A particle in an undecomino

· A B C ·
D E F G H
I J K · ·

A to K are unit squares. Bound the lowest eigenvalue λ of the continuum −∇² in the lettered region, with ψ = 0 on its walls. Which shared edges matter most to the lower bound?

Bounds are rounded outwards (lower ones down, upper ones up). Gaps and losses come from the printed bounds.

Enlarging the region lowers λ, so the enclosing 5×3 box gives λ ≥ π²(1/25 + 1/9) ≥ 1.491. Rounding it into a disc of the same area 11 also lowers it (Faber–Krahn), so λ ≥ 2.4048²π/11 ≥ 1.651. Along a wall-to-wall chord of length ℓ, the kinetic energy is at least π²/ℓ² per unit probability. Summed over the axis-parallel chords through a point, 1/ℓ² is 1/25 + 1/9 = 34/225 in E and F; 1/9 + 1/9 = 2/9 in A, B, J and K; 1/25 + 1/4 = 29/100 in D and G; 1/9 + 1/4 = 13/36 in C and I; 1/25 + 1 = 26/25 in H. So λ ≥ 34π²/225 ≥ 1.491.

The inscribed 3×2 rectangle ABCEFG gives λ ≤ 13π²/36 ≤ 3.565. A better trial state mixes the normalized ground states of three rectangles, each extended by zero: u₁ on ABCEFG (3×2, level 3.565), u₂ on ABEFJK (2×3, level 3.565) and u₃ on DEFIJK (3×2, level 3.565). Where they overlap, (∫uᵢuⱼ, ∫∇uᵢ·∇uⱼ) is (0.656, 1.44) for u₁u₂ and u₂u₃; (0.193, −0.458) for u₁u₃. These are rounded to the safe side, and ψ = 5u₁ + 2u₂ + 5u₃ has ∫ψ² ≥ 89.89 and ∫|∇ψ|² ≤ 227.21, so λ ≤ 2.528.

Hersch's method gives each shared edge its own number p, and adds p∫ψ² over that edge to the energy on one side and −p∫ψ² on the other, which changes nothing in total. Each square then separates into intervals with these Robin coefficients at their ends (∞ at walls), and λ is at least the lowest square's level. The table gives each interval's two coefficients and its ground state, with rounded constants and coordinates measured within the square, and adds up the exact levels, each rounded down.

square | x ends: ground state | y ends: ground state | level ≥
A | (∞, −0.15): sin(1.47x) | (−1, ∞): (1−y) | 2.158
B | (0.15, 0.67): cos(0.846x − 0.18) | (−0.46, ∞): sin(1.21(1−y)) | 0.715 + 1.455 = 2.170
C | (−0.67, ∞): sin(0.963(1−x)) | (−0.55, ∞): sin(1.11(1−y)) | 0.927 + 1.234 = 2.161
D | (∞, −1.34): sinh(1.05x) | (0.43, ∞): sin(1.80(1−y)) | −1.093 + 3.256 = 2.163
E | (1.34, −0.02): cos(0.939x − 0.96) | (0.48, 1): cos(1.13y − 0.40) | 0.880 + 1.271 = 2.151
F | (0.02, 1.24): cos(0.942x − 0.021) | (1.02, 0.46): cos(1.12y − 0.74) | 0.887 + 1.265 = 2.152
G | (−1.24, 2.79): sinh(1.14(1−x) + 0.43) | (∞, 0.55): sin(1.86y) | −1.293 + 3.454 = 2.161
H | (−2.79, ∞): sinh(2.77(1−x)) | (∞, ∞): sin(πy) | −7.663 + 9.869 = 2.206
I | (∞, −0.78): sin(0.795x) | (∞, −0.43): sin(1.24y) | 0.631 + 1.527 = 2.158
J | (0.78, 0.12): cos(0.869x − 0.73) | (∞, −0.48): sin(1.19y) | 0.754 + 1.407 = 2.161
K | (−0.12, ∞): sin(1.49(1−x)) | (∞, −1.02): sinh(0.245y) | 2.221 − 0.061 = 2.160

Hence λ ≥ 2.151, set by E. Subdividing tightens this. Each row below uses the optimal p on its grid for the lower bound, and Rayleigh–Ritz with piecewise biquadratic functions for the upper one. Graded parts grow as 1:3:5:… from both ends.

parts per side | numbers p | functions | lower | upper | gap/upper | time
1 | 14 | 29 | 2.157 | 2.340 | 7.8% | 6 ms
2 equal | 72 | 145 | 2.225 | 2.320 | 4.1% | 10 ms
4 equal | 320 | 641 | 2.268 | 2.312 | 1.9% | 30 ms
8 equal | 1344 | 2689 | 2.289 | 2.309 | 0.87% | 0.1 s
8 graded | 1344 | 2689 | 2.297 | 2.308 | 0.48% | 0.1 s
16 graded | 5504 | 11009 | 2.3041 | 2.3072 | 0.13% | 0.5 s

The certificate's 2.151 closes 76% of the gap between Faber–Krahn's 1.651 and the upper bound 2.3072.

The undivided squares give 2.157 with optimal p. Here one edge at a time is held at p = 0, a plain Neumann cut, and the others are re-optimized.

edge | size of its best p | λ ≥ | loss
D–E | 1.34 | 1.908 | 0.249
F–G | 1.24 | 1.916 | 0.241
F–K | 1.02 | 1.933 | 0.224
A–E | 1.00 | 1.944 | 0.213
E–J | 0.48 | 2.072 | 0.085
B–F | 0.47 | 2.073 | 0.084
I–J | 0.78 | 2.111 | 0.046
B–C | 0.67 | 2.117 | 0.040
G–H | 2.80 | 2.119 | 0.038
C–G | 0.55 | 2.131 | 0.026
D–I | 0.43 | 2.146 | 0.011
A–B | 0.15 | 2.154 | 0.003
J–K | 0.12 | 2.155 | 0.002
E–F | 0.02 | 2.157 | <0.001

The largest p, 2.80 at G–H, isn't the most needed: its two squares hold 3.9% of the best trial state, and those of D–E hold 30%.